Casimir bounds for Cu₁₁ as an 11-site fragment of the simple cubic lattice

All 11 sites are Cu²⁺ (s = 1/2). H = Σ J Sᵢ·Sⱼ over 14 bonds (model values, cm⁻¹):
J = 30 on 1–2, 3–4, 8–9, 10–11
J = 10 on 1–6, 2–7, 3–5, 4–6, 5–6, 5–10, 6–7, 6–8, 6–11, 7–9
Bound E₀, the lowest of its 2048 energies, by splitting H into solvable pieces.

Bounds are rounded outwards (lower ones down, upper ones up). Gaps, the slack and its shares come from the printed numbers.

If H is a sum of pieces, E₀ is at least the sum of their lowest eigenvalues. S(A) sums the spins on the sites A, so S(A)² = Σ s(s+1) + 2Σ Sᵢ·Sⱼ. Two such spins of sizes a and b, coupled to c (written a ⊗ b → c), have S(A)·S(B) = [c(c+1) − a(a+1) − b(b+1)]/2. Images are under the 8 symmetries generated by (3 10)(4 11) and (1 4)(2 3)(5 7)(8 11)(9 10).

Minimizing each bond, E₀ ≥ −4×30×(1/2)×(1/2 + 1) − 10×10×(1/2)×(1/2 + 1) = −165. That would need S₆·S(1,4,5,7,8,11) = −6×0.75 = −4.5, below its minimum −2.

A star is a site with some of its neighbours. A linear program shares the couplings among stars:
  10 S₆·S(1,4,5,7,8,11) ≥ −10×(1/2)×(3 + 1) = −20
  10 S₂·S(1,7) ≥ −10×(1/2)×(1 + 1) = −10; likewise S₃·S(4,5), S₉·S(7,8) and S₁₀·S(5,11)
  20 S₁·S₂ ≥ −20×(1/2)×(1/2 + 1) = −15; likewise S₃·S₄, S₈·S₉ and S₁₀·S₁₁
Pairs in several pieces get their full J: 20 + 10 = 30 on 1–2 (and pairs equivalent by symmetry). So E₀ ≥ −20 − 4×10 − 4×15 = −120. Bicliques such as S(1,7)·S(2,6) gain nothing.

Any state's mean energy bounds E₀ from above. A collinear state with 2, 3, 6, 9, 10 down satisfies every bond and gives −4×7.5 − 10×2.5 = −55. In a coupled state Sᵢ acts as gᵢS(A) (projection theorem), with g = 1 at first. Joining A to B adds the energy K times the product S(A)·S(B), where K = Σ J gᵢgⱼ over the bonds between them:
  Align S(5,7) to 1: g = 1/2.
  S₁ with S₂, 1/2 ⊗ 1/2 → 0: product (0 − 0.75 − 0.75)/2 = −0.75, K = 30, energy −22.5.
  S₃ with S₄, 1/2 ⊗ 1/2 → 0: product (0 − 0.75 − 0.75)/2 = −0.75, K = 30, energy −22.5.
  S₈ with S₉, 1/2 ⊗ 1/2 → 0: product (0 − 0.75 − 0.75)/2 = −0.75, K = 30, energy −22.5.
  S(5,7) with S₆, 1 ⊗ 1/2 → 1/2: product (0.75 − 2 − 0.75)/2 = −1, K = 2×10×(1/2) = 10, energy −10.
  S₁₀ with S₁₁, 1/2 ⊗ 1/2 → 0: product (0 − 0.75 − 0.75)/2 = −0.75, K = 30, energy −22.5.
So E₀ ≤ −4×22.5 − 10 = −100, with S = 1/2 carried by S(5,6,7).

method | certified E₀ | relative gap to −107.399
14 bonds | ≥ −165.00 | 54%
+ 73 stars | ≥ −120.00 | 12%
+ 4 bicliques | ≥ −120.00 | 12%
+ mixtures of S(A)², S(B)², S(A)·S(B) on pairs, ≤ 6 connected sites, stars or bicliques (<0.1 s) | ≥ −120.00 | 12%
SDP, ⟨O†O⟩ ≥ 0 for O linear in the spins (15 moments, <0.1 s) | ≥ −165.01 | 54%
SDP, O quadratic (188 moments, 0.2 s) | ≥ −107.449 | 0.047%
collinear | ≤ −55.00 | 49%
coupled | ≤ −100.00 | 6.9%
diagonalization (blocks ≤ 165, <0.1 s) | −107.400 to −107.399 | 0

Uncertified ⟨Sᵢ·Sⱼ⟩, averaged over images, in the ground state (coupled state in brackets): −0.699 (−0.750) on 1–2, −0.174 (0.000) on 1–6, −0.203 (0.000) on 2–7, −0.424 (−0.500) on 5–6. The last split's slack, −107.399 + 120 = 12.601, divides among its pieces by how far their means in that state (from unrounded correlations) exceed their minima:
piece | mean | minimum | share with images
10 S₆·S(1,4,5,7,8,11) | −15.44 | −20 | 36%
20 S₁·S₂ | −13.97 | −15 | 33%
10 S₂·S(1,7) | −9.02 | −10 | 31%

Diagonalization finds S = 1/2 for the ground state. It puts other total spins, led by 3/2, above −90.71, so at least 16.689 cm⁻¹ higher.